Lowest level of a dodecomino with free and hard walls

A B · ·
C D E ·
F G H I
J K L ·

In the union of these 12 unit squares, a particle has the energy ∫|∇ψ|² + ∮αψ², so that ∂ψ/∂n + αψ = 0 on the boundary. Here α = ∞ (hard, ψ = 0) along the top of E; and α = 0 (free, or Neumann) on every other wall. Bound the lowest eigenvalue λ, in the continuum. Which shared edges matter most to the lower bound?

Bounds are rounded outwards (lower ones down, upper ones up). Gaps and losses come from the printed bounds.

Along a straight run of squares, the energy per unit probability is at least the lowest level of an interval with the same length and end coefficients.

direction | runs | length | α at the ends | level ≥
along x | AB | 2 | 0, 0 | 0
along x | CDE, JKL | 3 | 0, 0 | 0
along x | FGHI | 4 | 0, 0 | 0
along y | ACFJ, BDGK | 4 | 0, 0 | 0
along y | EHL | 3 | 0, ∞ | 0.2741
along y | I | 1 | 0, 0 | 0

No square's two runs are cheaper than A's, so slicing gives only λ ≥ 0.

From above, try a piecewise bilinear ψ with these corner values:

11  8  7  ·  ·
12 10  0  0  ·
14 13 11 11 15
17 16 16 15 14
18 18 17 17  ·

Summed over A to L, ∫|∇ψ|² = (52 + 300 + 52 + 574 + 726 + 60 + 106 + 124 + 52 + 16 + 16 + 16)/6 = 349 and ∫ψ² = (3808 + 1536 + 5428 + 2872 + 1452 + 8130 + 7108 + 6382 + 6826 + 10720 + 10108 + 9514)/36 = 6157/3. So λ ≤ 1047/6157 ≤ 0.1701.

Hersch's method gives each shared edge its own number p, and adds p∫ψ² over that edge to the energy on one side and −p∫ψ² on the other, which changes nothing in total. Each square then separates into intervals with these Robin coefficients at their ends (α at walls), and λ is at least the lowest square's level. The table gives each interval's two coefficients and its ground state, with rounded constants and coordinates measured within the square, and adds up the exact levels, each rounded down.

square | x ends: ground state | y ends: ground state | level ≥
A | (0, 0.1): cos(0.311x) | (−0.01, 0): cosh(0.100(1−y)) | 0.0967 − 0.0101 = 0.0866
B | (−0.1, 0): cosh(0.322(1−x)) | (0.21, 0): cos(0.443(1−y)) | −0.1035 + 0.1960 = 0.0925
C | (0, 0.11): cos(0.326x) | (−0.03, 0.01): cosh(0.143(1−y) + 0.070) | 0.1060 − 0.0205 = 0.0855
D | (−0.11, 0.87): cos(0.725x + 0.15) | (−0.21, −0.21): cosh(0.660y − 0.33) | 0.5260 − 0.4352 = 0.0908
E | (−0.87, 0): cosh(1.09(1−x)) | (−0.53, ∞): sin(1.13(1−y)) | −1.1907 + 1.2845 = 0.0938
F | (0, 0.11): cos(0.326x) | (−0.05, 0.03): cosh(0.147(1−y) + 0.21) | 0.1060 − 0.0217 = 0.0843
G | (−0.11, 0.11): exp(−0.11x) | (−0.09, 0.21): cos(0.312y + 0.28) | −0.0121 + 0.0971 = 0.0850
H | (−0.11, −0.09): cosh(0.451(1−x) − 0.20) | (−0.13, 0.53): cos(0.540y + 0.24) | −0.2035 + 0.2914 = 0.0879
I | (0.09, 0): cos(0.296(1−x)) | (0, 0): 1 | 0.0873
J | (0, 0.04): cos(0.199x) | (0, 0.05): cos(0.222y) | 0.0394 + 0.0491 = 0.0885
K | (−0.04, 0.04): exp(−0.04x) | (0, 0.09): cos(0.296y) | −0.0016 + 0.0873 = 0.0857
L | (−0.04, 0): cosh(0.201(1−x)) | (0, 0.13): cos(0.353y) | −0.0406 + 0.1245 = 0.0839

Hence λ ≥ 0.0839, set by L. Subdividing tightens this. Each row below uses the optimal p on its grid for the lower bound, and Rayleigh–Ritz with piecewise biquadratic functions for the upper one. Graded parts grow as 1:3:5:… from both ends.

parts per side | numbers p | functions | lower | upper | gap/upper | time
1 | 16 | 62 | 0.0871 | 0.1437 | 39% | 7 ms
2 equal | 80 | 220 | 0.1010 | 0.1369 | 26% | 20 ms
4 graded | 352 | 824 | 0.1141 | 0.1303 | 12% | 40 ms
8 graded | 1472 | 3184 | 0.1208 | 0.1276 | 5.3% | 0.2 s
16 graded | 6016 | 12512 | 0.1237 | 0.1266 | 2.3% | 0.7 s

The undivided squares give 0.0871 with optimal p. Here one edge at a time is held at p = 0, a plain Neumann cut, and the others are re-optimized.

edge | size of its best p | λ ≥ | loss
H–I | 0.09 | 0 | 0.0871
D–E | 0.88 | 0.0481 | 0.0390
E–H | 0.53 | 0.0627 | 0.0244
B–D | 0.21 | 0.0792 | 0.0079
D–G | 0.21 | 0.0824 | 0.0047
H–L | 0.12 | 0.0835 | 0.0036
A–B | 0.10 | 0.0847 | 0.0024
C–D | 0.12 | 0.0854 | 0.0017
F–G | 0.11 | 0.0855 | 0.0016
G–H | 0.12 | 0.0856 | 0.0015
G–K | 0.10 | 0.0857 | 0.0014
F–J | 0.05 | 0.0864 | 0.0007
J–K | 0.04 | 0.0867 | 0.0004
C–F | 0.04 | 0.0868 | 0.0003

No other edge costs more than the last row. The largest p, 0.88 at D–E, isn't the most needed: its two squares hold 7.3% of the best trial state, and those of H–I hold 16%.